Order of two Bloch levels at Γ in a tetragonal lattice with space group P4₃2₁2

A particle in the infinite continuum has H = −∇² + V, with

V = 0.3 C₁ + 0.6 C₂ − 0.5 C₃
C₁ = sin x cos z − sin x sin z + sin y cos z + sin y sin z
C₂ = cos x cos 2z + cos y cos 2z
C₃ = sin(x + y) cos z + sin(x − y) sin z

The coordinates are the phases bᵢ·r of the cell's reciprocal basis, so ∇² = ∂x² + ∂y² + 0.25∂z², with energies in units of ħ²b₁²/2m. Reciprocal vectors G = (h, j, l) have integer entries, and |G|² = h² + j² + 0.25l².

At Bloch vector k = (0, 0, 0), sector A is even under (x, y, z) → (y + π, −x + π, z + π/2), and odd under (−y, −x, −z + π). Sector B is even under (−x + π, y + π, −z + 3π/2), and odd under (y + π, −x + π, z + π/2). Bound their lowest levels, E_A and E_B, and Δ = E_B − E_A.

Bounds are rounded outwards (lower ones down, upper ones up), and each term in a sum's upper bound is rounded up. Percentages, and bounds on Δ for this V, come from the printed numbers.

Term by term V ≥ −(0.3×4 + 0.6×2 + 0.5×2) = −3.4, and subdividing the cell proves V ≥ v = −1.81.

Sector A has symmetrized waves of kinetic energy 1, 1.25, 2, …, of which six are needed.

function | kinetic energy t | mean square
f₁ = cos x − cos y | 1 | 1
f₂ = sin x cos z + sin x sin z − sin y cos z + sin y sin z | 1.25 | 1
f₃ = sin(x + y) sin z − sin(x − y) cos z | 2.25 | 1/2
f₄ = sin 2x cos z − sin 2x sin z − sin 2y cos z − sin 2y sin z | 4.25 | 1
f₅ = cos 2x cos 2z − cos 2y cos 2z | 5 | 1/2
f₆ = sin(2x + y) cos z + sin(2x − y) sin z − sin(x + 2y) cos z − sin(x − 2y) sin z | 5.25 | 1

C₁f₁ = f₃ + (1/2) f₄
C₂f₁ = (1/2) f₅
C₃f₁ = −(1/2) f₂ + (1/2) f₆
Vf₁ = 0.25 f₂ + 0.3 f₃ + 0.15 f₄ + 0.3 f₅ − 0.25 f₆

So f₁ has energy θ = 1, and squared couplings (after normalization) w₂ = 0.25² = 0.0625, w₃ = 0.3²/2 = 0.045, w₄ = 0.15² = 0.0225, w₅ = 0.3²/2 = 0.045 and w₆ = 0.25² = 0.0625. W = V − v is nonnegative with mean 1.81 in f₁, so Cauchy–Schwarz gives W ≥ |Wf₁⟩⟨Wf₁|/⟨f₁, Wf₁⟩ (Aronszajn). This rank-one term lifts the lowest level of −∇² + v from −0.81 to at least E, for any E between that and the next level, −0.56, at which Σ w/(t + v − E) ≤ 1.81²/(E + 0.81) − 1.81. At E = −0.57 the left side is 0.0625/0.01 + 0.045/1.01 + 0.0225/3.01 + 0.045/3.76 + 0.0625/4.01 ≤ 6.250 + 0.045 + 0.008 + 0.012 + 0.016 = 6.331 and the right is at least 11.84, so E_A ≥ −0.57. V averages 0 in f₂, so f₁ + u f₂ has energy (1 + 0.5 u + 1.25 u²)/(1 + u²), and u = −0.62 gives E_A ≤ 0.85.

Sector B starts at t = 1, 1.25, 2, …, of which six are needed.

function | t | mean square
g₁ = sin 2z | 1 | 1/2
g₂ = sin x cos z − sin x sin z − sin y cos z − sin y sin z | 1.25 | 1
g₃ = sin(x + y) sin z + sin(x − y) cos z | 2.25 | 1/2
g₄ = sin x cos 3z + sin x sin 3z − sin y cos 3z + sin y sin 3z | 3.25 | 1
g₅ = sin(x + y) sin 3z − sin(x − y) cos 3z | 4.25 | 1/2
g₆ = cos x sin 4z + cos y sin 4z | 5 | 1/2

C₁g₁ = −(1/2) g₂ + (1/2) g₄
C₂g₁ = (1/2) g₆
C₃g₁ = (1/2) g₃ + (1/2) g₅
Vg₁ = −0.15 g₂ − 0.25 g₃ + 0.15 g₄ − 0.25 g₅ + 0.3 g₆

Here θ = 1, and w₂ = 0.15²×2 = 0.045, w₃ = 0.25² = 0.0625, w₄ = 0.15²×2 = 0.045, w₅ = 0.25² = 0.0625 and w₆ = 0.3² = 0.09. Now W has mean 1.81, and E = −0.57 lies between −0.81 and −0.56. The sum is 0.045/0.01 + 0.0625/1.01 + 0.045/2.01 + 0.0625/3.01 + 0.09/3.76 ≤ 4.500 + 0.062 + 0.023 + 0.021 + 0.024 = 4.630, against 1.81²/0.24 − 1.81 ≥ 11.84, so E_B ≥ −0.57. V averages 0 in g₂, so g₁ + u g₂ has energy (1 − 0.6 u + 2.5 u²)/(1 + 2 u²), and u = 0.4 gives E_B ≤ 0.88.

So far −1.42 ≤ Δ ≤ 1.45, which leaves the order open. Now let P project on a sector's n functions of least kinetic energy, listed above or not. Ritz's upper bound ignores the rest. Schur's lower bound keeps the couplings to them, but lowers V to −1.81 among them. Aronszajn's lowers W = V + 1.81 ≥ 0 to WP(PWP)⁻¹PW, and also bounds the second level, which Temple's inequality needs.

sector | n | Ritz (upper) | Schur | Aronszajn | Temple | (upper − best lower)/splitting | time
A | 1 | 1.00 | −0.61 | −0.57 | no bound | 2797% | 4 ms
A | 3 | 0.84 | 0.26 | 0.32 | −3.64 | 926% | 4 ms
A | 7 | 0.777 | 0.708 | 0.712 | 0.423 | 116% | 4 ms
A | 17 | 0.7353 | 0.7317 | 0.7318 | 0.7088 | 6.2% | 5 ms
A | 39 | 0.73290 | 0.73277 | 0.73277 | 0.73081 | 0.23% | 8 ms
A | 86 | 0.73278896 | 0.73278876 | 0.73278876 | 0.73278291 | 0.00036% | 18 ms
B | 1 | 1.00 | −0.60 | −0.57 | no bound | 2797% | 11 ms
B | 3 | 0.88 | 0.29 | 0.36 | no bound | 926% | 14 ms
B | 7 | 0.848 | 0.742 | 0.750 | 0.090 | 175% | 11 ms
B | 17 | 0.7911 | 0.7881 | 0.7882 | 0.7528 | 5.2% | 12 ms
B | 39 | 0.78909 | 0.78888 | 0.78888 | 0.78401 | 0.37% | 21 ms
B | 86 | 0.78891425 | 0.78891401 | 0.78891402 | 0.78890241 | 0.00041% | 50 ms

Hence 0.05612506 ≤ Δ ≤ 0.05612549, and A is lower. The table's percentages take the splitting as 0.056125275. Among all the levels at this k (uncertified), E_A is band 5 and E_B is band 6.

First-order perturbation theory gives Δ = 0, missing the splitting. Second order gives 1 − 0.0625/0.25 − 0.045/1.25 − 0.0225/3.25 − 0.045/4 − 0.0625/4.25 ≈ 0.681 for A, which is provably too low, by about 92% of |Δ|. For B it gives 1 − 0.045/0.25 − 0.0625/1.25 − 0.045/2.25 − 0.0625/3.25 − 0.09/4 ≈ 0.708, which is provably too low, by about 144% of |Δ|.

By Hellmann–Feynman, ⟨C⟩ is a level's slope in that term's amplitude. Every term has mean 0 in f₁ and g₁. The means in the converged states are uncertified, and the last column is proved.

term | mean in state A | in state B | Δ without the term
C₁ | −0.31 | −0.69 | [0.110, 0.111]
C₂ | −0.15 | −0.08 | [0.0174, 0.0175]
C₃ | 0.55 | 0.19 | [−0.108, −0.107]

Removing C₃ reverses the order.